Casimir bounds for Fe₄ as a sulfide-bridged cubane

All 4 sites are Fe³⁺ (s = 5/2). H = Σ J Sᵢ·Sⱼ over 6 bonds (model values, cm⁻¹):
J = 250 on 1–2, 1–4, 2–4, 3–4
J = 200 on 1–3, 2–3
Bound E₀, the lowest of its 1296 energies, by splitting H into solvable pieces.

Bounds are rounded outwards (lower ones down, upper ones up). Gaps come from the printed bounds.

If H is a sum of pieces, E₀ is at least the sum of their lowest eigenvalues. S(A) sums the spins on the sites A, so S(A)² = Σ s(s+1) + 2Σ Sᵢ·Sⱼ. Two such spins of sizes a and b, coupled to c (written a ⊗ b → c), have S(A)·S(B) = [c(c+1) − a(a+1) − b(b+1)]/2. Images are under (1 2).

Minimizing each bond, E₀ ≥ −4×250×(5/2)×(5/2 + 1) − 2×200×(5/2)×(5/2 + 1) = −12250. That would need S₁·S(2,3,4) = −3×8.75 = −26.25, below its minimum −21.25.

A star is a site with some of its neighbours. A linear program shares the couplings among stars:
  125 S₁·S(2,3,4) ≥ −125×(5/2)×(15/2 + 1) = −2656.25; likewise S₂·S(1,3,4)
  75 S₃·S(1,2,4) ≥ −75×(5/2)×(15/2 + 1) = −1593.75
  125 S₄·S(1,2,3) ≥ −125×(5/2)×(15/2 + 1) = −2656.25
  50 S₃·S₄ ≥ −50×(5/2)×(5/2 + 1) = −437.5
Pairs in several pieces get their full J: 2×125 = 250 on 1–2, 1–4; 125 + 75 = 200 on 1–3; 125 + 75 + 50 = 250 on 3–4 (and pairs equivalent by symmetry). So E₀ ≥ −2×2656.25 − 1593.75 − 2656.25 − 437.5 = −10000. No weights do better: ⟨Sᵢ·Sⱼ⟩ = −8.75 on 1–2, 3–4; −6.25 on 1–3, 1–4, 2–3, 2–4 obeys all such inequalities at this energy. But it makes S(1,2,3,4)² = 35 + 2×(−2×8.75 − 4×6.25) = −50, below its minimum 0.

Adding triangles and tetrahedra:
  100 S(1,2,3,4)² ≥ 0
  25 S(1,2,4)² ≥ 25×(1/2)×(3/2) = 18.75
  50 S₃·S₄ ≥ −50×(5/2)×(5/2 + 1) = −437.5
Pairs in several pieces get their full J: 200 + 50 = 250 on 1–2, 1–4, 3–4. Subtract the squares' s(s+1) terms, 475×8.75 = 4156.25. So E₀ ≥ 18.75 − 437.5 − 4156.25 = −4575. Bicliques such as S(1,2)·S(3,4) gain nothing.

S(A)², S(B)² and S(A)·S(B) commute, so mixed pieces are solvable too, bonded or not:
  200 S₃·S(1,2,4) + 125 S(1,2,4)² is least at 5/2 ⊗ 5/2 → 0: 200×(−8.75) + 125×8.75 = −656.25
  50 S₃·S₄ ≥ −50×(5/2)×(5/2 + 1) = −437.5
Pairs in several pieces get their full J: 200 + 50 = 250 on 3–4. Subtract the squares' s(s+1) terms, 375×8.75 = 3281.25. So E₀ ≥ −656.25 − 437.5 − 3281.25 = −4375.

Any state's mean energy bounds E₀ from above. A collinear state with 2, 3 down frustrates 1–4, 2–3 and gives −3×1562.5 − 1250 + 1250 + 1562.5 = −3125. In a coupled state Sᵢ acts as gᵢS(A) (projection theorem), with g = 1 at first. Joining A to B adds the energy K times the product S(A)·S(B), where K = Σ J gᵢgⱼ over the bonds between them:
  S₁ with S₂, 5/2 ⊗ 5/2 → 0: product (0 − 8.75 − 8.75)/2 = −8.75, K = 250, energy −2187.5.
  S₃ with S₄, 5/2 ⊗ 5/2 → 0: product (0 − 8.75 − 8.75)/2 = −8.75, K = 250, energy −2187.5.
So E₀ ≤ −2×2187.5 = −4375, with S = 0.

method | certified E₀ | relative gap to −4375.0
6 bonds | ≥ −12250.0 | 180%
+ 16 stars | ≥ −10000.0 | 129%
+ 5 triangles and tetrahedra | ≥ −4575.0 | 4.6%
+ 3 bicliques | ≥ −4575.0 | 4.6%
2 pieces as above | ≥ −4375.0 | 0
SDP, ⟨O†O⟩ ≥ 0 for O linear in the spins (4 moments, <0.1 s) | ≥ −4418.8 | 1.0%
SDP, O quadratic (17 moments, <0.1 s) | ≥ −4375.01 | <0.001%
collinear | ≤ −3125.0 | 29%
coupled | ≤ −4375.0 | 0

The bounds meet: E₀ = −4375 cm⁻¹ exactly, and the coupled state minimizes every piece of the last split at once.